Lower bounds from smaller clusters, for charges (−2, −1, −1, +1, +2) of masses (10, 2, 2, 1.5, 1) in a plane

Five point charges move in a continuous plane, with H = Σ pᵢ²/2mᵢ + Σᵢ<ⱼ qᵢqⱼ/rᵢⱼ and ħ = 1. Particles 1 to 5 have charges −2, −1, −1, +1, +2 and masses 10, 2, 2, 1.5, 1. E is the bottom of the spectrum, at zero total momentum, with identical particles symmetric in space. Labels such as 14 name groups of particles. Bound E by splitting H.

Bounds are rounded outwards (lower ones down, upper ones up), with each ν in the sums over pairs rounded down. Gaps, and percentages of them, come from the printed numbers.

If H is split into pieces, E is at least the sum of their ground energies. An attraction −g/r with kinetic energy νk²/2, where the momentum k is conjugate to the separation, has the ground energy −2g²/ν. An isolated pair has ν = 1/mᵢ + 1/mⱼ:
attracting pairs | g | ν | energy alone
14 | 2 | 23/30 | −10.43
15 | 4 | 1.1 | −29.09
24, 34 | 1 | 7/6 | −12/7
25, 35 | 2 | 1.5 | −16/3

Drop the repulsions (12, 13, 23, 45) and divide each particle's kinetic energy equally among its attractions. Rounded down, the pairs get ν₁₄ = 0.2722; ν₁₅ = 0.3833; ν₂₄ = ν₃₄ = 0.4722; ν₂₅ = ν₃₅ = 7/12, so E ≥ −2[4/0.2722 + 16/0.3833 + 2 × 1/0.4722 + 2 × 4/(7/12)] ≥ −148.78. Better, particle 1 gives 0.44 to 14 and 0.56 to 15; 2 gives 0.21 to 24 and 0.79 to 25; 3 gives 0.21 to 34 and 0.79 to 35; 4 gives 0.62 to 14, 0.19 to 24 and 0.19 to 34; 5 gives 0.86 to 15, 0.07 to 25 and 0.07 to 35. Then ν₁₄ = 0.4573; ν₁₅ = 0.916; ν₂₄ = ν₃₄ = 0.2316; ν₂₅ = ν₃₅ = 0.465, and E ≥ −2[4/0.4573 + 16/0.916 + 2 × 1/0.2316 + 2 × 4/0.465] ≥ −104.11.

At zero total momentum p₁ can be eliminated, and any combination Σcₙpₙ with cⱼ − cᵢ = 1 (and c₁ = 0) is conjugate to the separation of i and j. A semidefinite program picks
k₁₄ = 0.209p₂ + 0.209p₃ + p₄ + 0.074p₅, ν₁₄ = 0.597
k₁₅ = 0.253p₂ + 0.253p₃ + 0.115p₄ + p₅, ν₁₅ = 0.959
k₂₄ = −0.579p₂ + 0.01p₃ + 0.421p₄ − 0.047p₅, ν₂₄ = 0.409
k₂₅ = −0.702p₂ − 0.016p₃ − 0.083p₄ + 0.298p₅, ν₂₅ = 0.759
k₃₄ = 0.01p₂ − 0.579p₃ + 0.421p₄ − 0.047p₅, ν₃₄ = 0.409
k₃₅ = −0.016p₂ − 0.702p₃ − 0.083p₄ + 0.298p₅, ν₃₅ = 0.759
To three decimals, Σνk² is 0.599p₂² + 0.599p₃² + 0.765p₄² + 1.099p₅² + 0.2p₂·p₃ + 0.2p₂·p₄ + 0.201p₂·p₅ + 0.2p₃·p₄ + 0.201p₃·p₅ + 0.201p₄·p₅, and twice the kinetic energy is 0.6p₂² + 0.6p₃² + 0.767p₄² + 1.1p₅² + 0.2p₂·p₃ + 0.2p₂·p₄ + 0.2p₂·p₅ + 0.2p₃·p₄ + 0.2p₃·p₅ + 0.2p₄·p₅. Unrounded, the latter minus the former is positive semidefinite. So E ≥ −2[4/0.597 + 16/0.959 + 2 × 1/0.409 + 2 × 4/0.759] ≥ −77.63.

A triple can also keep part of a repulsion. Each takes a positive part of the kinetic form, which fixes its three ν (rounded here, with their shares of the isolated values; the rest of each is spent in triples that lack that pair). Its energy is at least inf (hφ)/φ for its Hamiltonian h and any φ > 0 (Barta). Here log φ is a polynomial of 255 terms in compactified distances, and Bernstein expansions verify the infimum. With optimized shares:
145: potential −1.92/r₁₄ − 1.6/r₁₅ + 2/r₄₅, with ν₁₄ = 0.5902 (77%), ν₁₅ = 0.4043 (37%), ν₄₅ = 0.6474 (39%). Its pair 15 alone would have −12.66, and the triple is above −13.297.
124 (and likewise 134): potential −0.04/r₁₄ − 0.11/r₂₄ + 0.06/r₁₂, with ν₁₄ = 0.02122 (2.8%), ν₂₄ = 0.07931 (6.8%), ν₁₂ = 0.02054 (3.4%). Its pair 24 alone would have −0.305, and the triple is above −0.313.
234: potential −0.89/r₂₄ − 0.89/r₃₄ + 1/r₂₃, with ν₂₄ = 0.5569 (48%), ν₃₄ = 0.5569 (48%), ν₂₃ = 0.1827 (18%). Its pair 24 alone would have −2.845, and the triple is above −3.157.
125 (and likewise 135): potential −1.2/r₁₅ − 2/r₂₅ + 1.94/r₁₂, with ν₁₅ = 0.3466 (32%), ν₂₅ = 0.9674 (64%), ν₁₂ = 0.2711 (45%). Its pair 15 alone would have −8.309, and the triple is above −9.114.
No attraction goes to 245, 345 or 235. So E ≥ −13.297 − 2 × 0.313 − 3.157 − 2 × 9.114 ≥ −35.31.

From above, 300 correlated Gaussians give E ≤ −31.59, in ball arithmetic. Relative to that energy:
pieces | E ≥ | gap | seconds
pairs, equal shares | −148.78 | 371% | –
pairs, tuned shares | −104.11 | 230% | –
pairs, mixed momenta | −77.63 | 146% | 0.04
triples | −35.31 | 12% | 200
Thus −35.31 ≤ E ≤ −31.59, from the row for triples. Triples close 92% of the gap that pairs leave.

The rest is uncertified. The triples' own trial energies add up to −34.84, so up to about 13% of their gap comes from bounding them, and the rest from the splitting. With the repulsions dropped, the best triples would give about −74.1. In the Gaussian state the repulsion is 8.76 (12, 13), 1.33 (23) and 6.52 (45), or 36% of the pairs' gap of 46.04. Each triple's mean in that state exceeds its bound. The last column is the loss, relative to |E|, of the best splitting without that triple and its copies.
triple | mean | excess, over all copies | loss without it
145 | −12.357 | 0.940 | 24%
124 (×2) | −0.217 | 0.192 | under 0.5%
234 | −2.199 | 0.958 | 5.6%
125 (×2) | −8.303 | 1.622 | 45%

The relaxations' optimal ⟨1/r⟩, beside the Gaussian state's:
pairs | coupling | pairs' optimum | triples' optimum | Gaussians
12, 13 | +2 | dropped | 2.8 | 2.19
14 | −2 | 13.4 | 6.9 | 4.39
15 | −4 | 16.7 | 12 | 13.9
23 | +1 | dropped | 1.8 | 1.33
24, 34 | −1 | 9.78 | 4.5 | 2.74
25, 35 | −2 | 10.5 | 4.3 | 2.44
45 | +2 | dropped | 3.3 | 3.26